Delsarte–Yudin and Cohn–Woo three-point bounds for 28 axes on ℝP⁴ with the long-range repulsion −r^(3/2)

N = 28 undirected axes in ℝ⁵ act as classical particles. Two at an angle θ have the distance r = sin θ. The energy E sums −r^(3/2) over all 378 pairs, and E₀ is its minimum.

Bounds are rounded outwards (lower ones down, upper ones up). The percentages that pairs and triples leave or close come from the printed bounds.

With t = cos²θ, a pair has f(t) = −(1 − t)^(3/4). The zonal polynomials of ℝP⁴ are P₁ = (5t − 1)/4, P₂ = (21t² − 14t + 1)/8, P₃ = (429t³ − 495t² + 135t − 5)/64, P₄ = (2431t⁴ − 4004t³ + 2002t² − 308t + 7)/128, … By the addition theorem, each structure factor S_k = 1 + (1/14) Σ_pairs P_k(t) is a sum of squares. For h = Σ c_k P_k,
E = 392 c₀ − 14 h(1) + Σ_pairs (f − h) + 14 Σ_(k≥1) c_k S_k,
so E₀ ≥ 392 c₀ − 14 h(1) if h ≤ f and c₁, c₂, … ≥ 0.

Where should h touch f? The uniform moments are ⟨t^j⟩ = 1/5, 3/35, 1/21, … If S₁ to S_m vanished, a particle's 27 partners would have Σ t^j = 28⟨t^j⟩ − 1 = 23/5, 7/5, 1/3, … up to j = m. Rule m, the Gauss or Radau quadrature for these sums, puts w partners at each root t of a polynomial. As f's derivatives are nonnegative, its Hermite interpolant there is an h ≤ f. Each has c_k ≥ 0, and proves E₀ ≥ 14 Σ w f. The last column is the rule's own 1 + Σ w P_(m+1)(t), which no real configuration can make negative. All entries are calculated from the unrounded t and w.
m | polynomial | t (w) | f(t) | lower bound | S_(m+1)
1 | 135t − 23 | 0.170 (27) | −0.8693 | −328.60 | −1.6
2 | t(23t − 7) | 0 (11.89), 7/23 (15.11) | −1.000, −0.7617 | −327.5795 | 0.62
At m = 3, 39t² − 6t − 1 has a root outside (0, 1). Rule 2 has S₄ = 2.4, S₅ = −0.23, S₆ = 1.4, S₇ = 1.2, S₈ = 0.95. Imposing S_k ≥ 0 up to k = 14 gives −327.5733.

For an explicit h of degree 2, round the nodes to 0, 0.3, 0.3 (doubled where h is tangent). Calculated unrounded and shown to 6 decimals, f's divided differences are
order 0: −1, −0.765286, −0.765286
order 1: 0.782381, 0.819949
order 2: 0.125225
h = −1 + 0.782381t + 0.125225t(t − 0.3)
= −1 + 0.744814t + 0.125225t²
= −0.840304 + 0.662638 P₁ + 0.047705 P₂.
Here f − h = t(t − 0.3)² f⁽³⁾(ξ)/6 ≥ 0, h(1) = −0.129961 and E₀ ≥ −327.580.

Could real particles follow rule 2? Call its shells A, B. The polynomials ℓ_a = Σ ℓ_ak P_k that are 1 on shell a and 0 on the others are 0.3429 − 2.6286 P₁, 0.6571 + 2.6286 P₁. Sums of their products would be uniform averages, so a pair in shell c, at t, would carry 28 Σ ℓ_ak ℓ_bk P_k(t)/n_k − ℓ_a(1)δ_bc − ℓ_b(1)δ_ac triangles with the other sides a and b, where n_k = 1, 14 counts harmonics. The table uses the unrounded t and ℓ.
ab on c | Gram determinant (best signs) | count
AA on A | 1 | 4.408
AB on A | 0.696 | 6.478
BB on A | 0.391 | 8.637
AA on B | 0.696 | 5.094
AB on B | 0.391 | 6.792
BB on B | 0.423 | 7.322
The counts aren't all integers.

For three distinct particles x, y, z let u = x·y, v = x·z, p = y·z − uv and q = (1 − u²)(1 − v²). The zonal polynomials of the azimuths about x become Q₀ = 1, Q₁ = p, Q₂ = (4p² − q)/3, Q₃ = 2p³ − pq, Q₄ = (16p⁴ − 12p²q + q²)/5, Q₅ = (16p⁵ − 16p³q + 3pq²)/3, … Averaged over triples, for i, j of the parity of k, M_k[i, j] = 26⟨u^i v^j Q_k⟩ + ⟨u^(i+j) (1 − u²)^k⟩ is positive semidefinite, by the same addition theorem, and the Gram determinant requires q ≥ p². A semidefinite program adds this up to total degree D, and interval arithmetic verifies its bound.
D | moments | nearest shells t (w) with w > 0.06, uncertified | lower bound | seconds
8 | 14 | 0.01 (12.4), 0.31 (14.6) | no gain | 0.3
12 | 33 | 0 (9.2), 0.03 (3.3), 0.31 (14.4) | −327.5718 | 0.6
16 | 63 | 0.002 (8.3), 0.04 (4.5), 0.2 (1.6), 0.32 (12.6), 0.45 (0.1) | −327.5619 | 0.9
20 | 107 | 0.004 (10.2), 0.09 (3.5), 0.32 (13.3) | −327.5606 | 4.6
24 | 168 | 0.001 (9.7), 0.04 (1.4), 0.12 (2.9), 0.3 (7), 0.34 (6) | −327.5603 | 24
At D = 20 the partners aren't all resolved into sharp shells. Each t is a group's mean, and the rms spread about the means is 0.02.

The best of 1000 numerical descents has, numerically, 28 inequivalent sites, with t from 1×10⁻⁵ to 0.474. Its verified energy gives −327.5603 ≤ E₀ ≤ −327.5343. Random positions average −317.03, so the correlation energy (the amount that the upper bound saves) is 10.50. Pairs alone leave 0.37% of the correlation energy. Triples close 0% of that at D = 8, 3.8% at D = 12, 29.2% at D = 16, 32.6% at D = 20 and 33.3% at D = 24, leaving 0.25%.

At D = 16 the gain over pairs (uncertified) falls to 87% without q ≥ p², 29% without M₁, 13% without M₂, 16% without M₃, 67% without M₄ and 50% without M₅. It stays above 95% without M₀. These tests don't cover the other constraints. At D = 24, S₁ to S₆ are 0, 0.0023, 0.75, 2.1, 0.19, 1.1 in the relaxed optimum (where 0 means under 10⁻⁴) and 3.3×10⁻⁶, 0.0048, 0.91, 1.7, 0.57, 0.92 in the trial. On the trial, the certificate's slack comes from M₅ (32%), penalized triangles (23%), M₄ (16%), M₃ (13%), M₂ (10%) and smaller terms (6%). No pair's slack can exceed the gap, so interval bounds on it show that a ground state has every r ≥ 0.14.